Tangent bounds for a 2D quantum dot with 4 electrons (3 up, 1 down) at coupling 8

In the 2D continuum and in oscillator units, 4 electrons (3 up, 1 down) have H = Σ (pᵢ² + rᵢ²)/2 + Σ 8/rᵢⱼ, with six pairs. Bound the lowest energy E.

Final and intermediate bounds are rounded outwards (lower ones down, upper ones up), with their coefficients rounded in the safe direction. Gaps come from the printed bounds.

1. No repulsion. The shells hold 1, 2 up and 1 down, with two quanta in all, so E ≥ 2 + 4 = 6.

2. One tangent. 1/r is convex in r², so 1/r ≥ 3/(2d) − r²/(2d³) for any d > 0, which leaves a solvable oscillator. The sum of rᵢⱼ² is the particle number times the sum of squared distances from the centre of mass, so only the relative modes soften, to a frequency Ω. Here Ω² = 1 − 32/d³ and the constant is 72/d. Filling shells, the relative modes give at least 5Ω. At and near the optimized d:
d = 3.3: Ω = √(1 − 32/3.3³) ≥ 0.3309 and E ≥ 1 + 5·0.3309 + 72/3.3 ≥ 24.47
d = 4.1: Ω = √(1 − 32/4.1³) ≥ 0.7319 and E ≥ 1 + 5·0.7319 + 72/4.1 ≥ 22.22

3. A tangent for each kind of pair. Take d = 3.2 for the three ↑↓ pairs and 3.4 for the three ↑↑ pairs.
The ↑ and ↓ clouds oscillate against each other at √(1 − 32/3.2³) ≥ 0.1530.
Within ↑ there are at least 4 quanta with zero-point motion, at √(1 − 24/3.4³ − 8/3.2³) ≥ 0.3810.
E ≥ 1 + 0.1530 + 4·0.3810 + 36/3.2 + 36/3.4 ≥ 24.51.

4. A determinant. Fill the unit oscillator's orbitals, labelled by right and left circular quanta: (0,0) (1,0) (0,1) for spin up; (0,0) for spin down. The pair distribution follows from the form factors ⟨a|e^(ik·r)|b⟩, quoted without e^(−x/2), where x = k²/2. Each mode contributes the Laguerre polynomial Lₙ(y) on the diagonal, and the squared modulus (m!/n!)y^(n−m)[Lₘ^(n−m)(y)]² between m < n quanta, with y = x/2. The squared form factors between different orbitals are x/2 for (0,0)(1,0), (0,0)(0,1); x²/4 for (1,0)(0,1).
The diagonal form factors sum to 4 − x, whose square is 16 − 8x + x².
Exchange removes the sum of all squared moduli, 3 + x² (spin up) and 1 (spin down).
Halving the rest, Σ⟨e^(ik·rᵢⱼ)⟩ = (6 − 4x)e^(−x). By Fourier transformation, xʲe^(−x) adds to ⟨rˢ⟩ the Gaussian's value times (−s/2)(1 − s/2)…(j − 1 − s/2).
In Σ⟨1/rᵢⱼ⟩ the powers of x count as 1, 1/2 times √(π/2), which gives (6 − 2)·√(π/2) ≤ 5.0133.
No particle can lose a quantum, so the centre of mass is in its ground state, and the relative motion has the oscillator energy 2 + 3 = 5, half of it kinetic.

5. The upper bound. Stretching only the relative coordinates by t gives ⟨H⟩ ≤ 1 + 5/(2t²) + 5t²/2 + 40.107/t. At t = 2.04, E ≤ 31.67.

Result: 24.51 ≤ E ≤ 31.67. Relative to the trial energy's rise above step 1, 25.67, the gaps are 28.0% (one tangent) and 27.9% (tangents by spin). The trial state's pairs have an rms distance of 2.04·√(4·5/6) ≈ 3.72 and a mean 1/r of 0.410, where step 2's tangent at d = 3.3 credits them with 0.262.

The single tangent and the same determinant at other couplings, with gaps relative to the upper bound's rise above 6:
Coupling 1.6: 10.709 ≤ 1 + 5·√(1 − 6.4/2.25³) + 14.4/2.25 ≤ E ≤ 1 + (5/2)(1.33² + 1/1.33²) + 8.02128/1.33 ≤ 12.867, a gap of 31.4%
Coupling 4.8: 18.223 ≤ 1 + 5·√(1 − 19.2/2.85³) + 43.2/2.85 ≤ E ≤ 1 + (5/2)(1.75² + 1/1.75²) + 24.06384/1.75 ≤ 23.224, a gap of 29.0%
Coupling 12: 31.33 ≤ 1 + 5·√(1 − 48/3.7³) + 108/3.7 ≤ E ≤ 1 + (5/2)(2.3² + 1/2.3²) + 60.1596/2.3 ≤ 40.86, a gap of 27.3%
Coupling 20: 43.21 ≤ 1 + 5·√(1 − 80/4.35³) + 180/4.35 ≤ E ≤ 1 + (5/2)(2.7² + 1/2.7²) + 100.266/2.7 ≤ 56.71, a gap of 26.6%
Coupling 40: 67.59 ≤ 1 + 5·√(1 − 160/5.45³) + 360/5.45 ≤ E ≤ 1 + (5/2)(3.4² + 1/3.4²) + 200.532/3.4 ≤ 89.10, a gap of 25.9%

Second case. 4 electrons (3 up, 1 down) have H = Σ (pᵢ² + rᵢ²)/2 + Σ 1/rᵢⱼ, with six pairs.

1. No repulsion. As in the last case.

2. One tangent. Here Ω² = 1 − 4/d³ and the constant is 9/d. Filling shells, the relative modes give at least 5Ω. At and near the optimized d:
d = 1.9: Ω = √(1 − 4/1.9³) ≥ 0.6456 and E ≥ 1 + 5·0.6456 + 9/1.9 ≥ 8.964
d = 2.1: Ω = √(1 − 4/2.1³) ≥ 0.7537 and E ≥ 1 + 5·0.7537 + 9/2.1 ≥ 9.054
d = 2.6: Ω = √(1 − 4/2.6³) ≥ 0.8788 and E ≥ 1 + 5·0.8788 + 9/2.6 ≥ 8.855

3. A tangent for each kind of pair. Take d = 1.9 for the three ↑↓ pairs and 2.3 for the three ↑↑ pairs.
The ↑ and ↓ clouds oscillate against each other at √(1 − 4/1.9³) ≥ 0.6456.
Within ↑ there are at least 4 quanta with zero-point motion, at √(1 − 3/2.3³ − 1/1.9³) ≥ 0.7795.
E ≥ 1 + 0.6456 + 4·0.7795 + 4.5/1.9 + 4.5/2.3 ≥ 9.088.

4. A determinant. As in the last case.

5. The upper bound. Stretching only the relative coordinates by t gives ⟨H⟩ ≤ 1 + 5/(2t²) + 5t²/2 + 5.0133/t. At t = 1.22, E ≤ 10.510.

Result: 9.088 ≤ E ≤ 10.510. Relative to the trial energy's rise above step 1, 4.51, the gaps are 32.3% (one tangent) and 31.5% (tangents by spin). The trial state's pairs have an rms distance of 1.22·√(4·5/6) ≈ 2.23 and a mean 1/r of 0.685, where step 2's tangent at d = 2.1 credits them with 0.446.

The single tangent and the same determinant at other couplings, with gaps relative to the upper bound's rise above 6:
Coupling 0.2: 6.6467 ≤ 1 + 5·√(1 − 0.8/1.9³) + 1.8/1.9 ≤ E ≤ 1 + (5/2)(1.05² + 1/1.05²) + 1.00266/1.05 ≤ 6.9788, a gap of 33.9%
Coupling 0.6: 7.8833 ≤ 1 + 5·√(1 − 2.4/2³) + 5.4/2 ≤ E ≤ 1 + (5/2)(1.14² + 1/1.14²) + 3.00798/1.14 ≤ 8.8113, a gap of 33.0%
Coupling 1.5: 10.439 ≤ 1 + 5·√(1 − 6/2.2³) + 13.5/2.2 ≤ E ≤ 1 + (5/2)(1.3² + 1/1.3²) + 7.51995/1.3 ≤ 12.489, a gap of 31.6%
Coupling 2.5: 13.012 ≤ 1 + 5·√(1 − 10/2.44³) + 22.5/2.44 ≤ E ≤ 1 + (5/2)(1.47² + 1/1.47²) + 12.53325/1.47 ≤ 16.086, a gap of 30.5%
Coupling 5: 18.638 ≤ 1 + 5·√(1 − 20/2.9³) + 45/2.9 ≤ E ≤ 1 + (5/2)(1.77² + 1/1.77²) + 25.0665/1.77 ≤ 23.793, a gap of 29.0%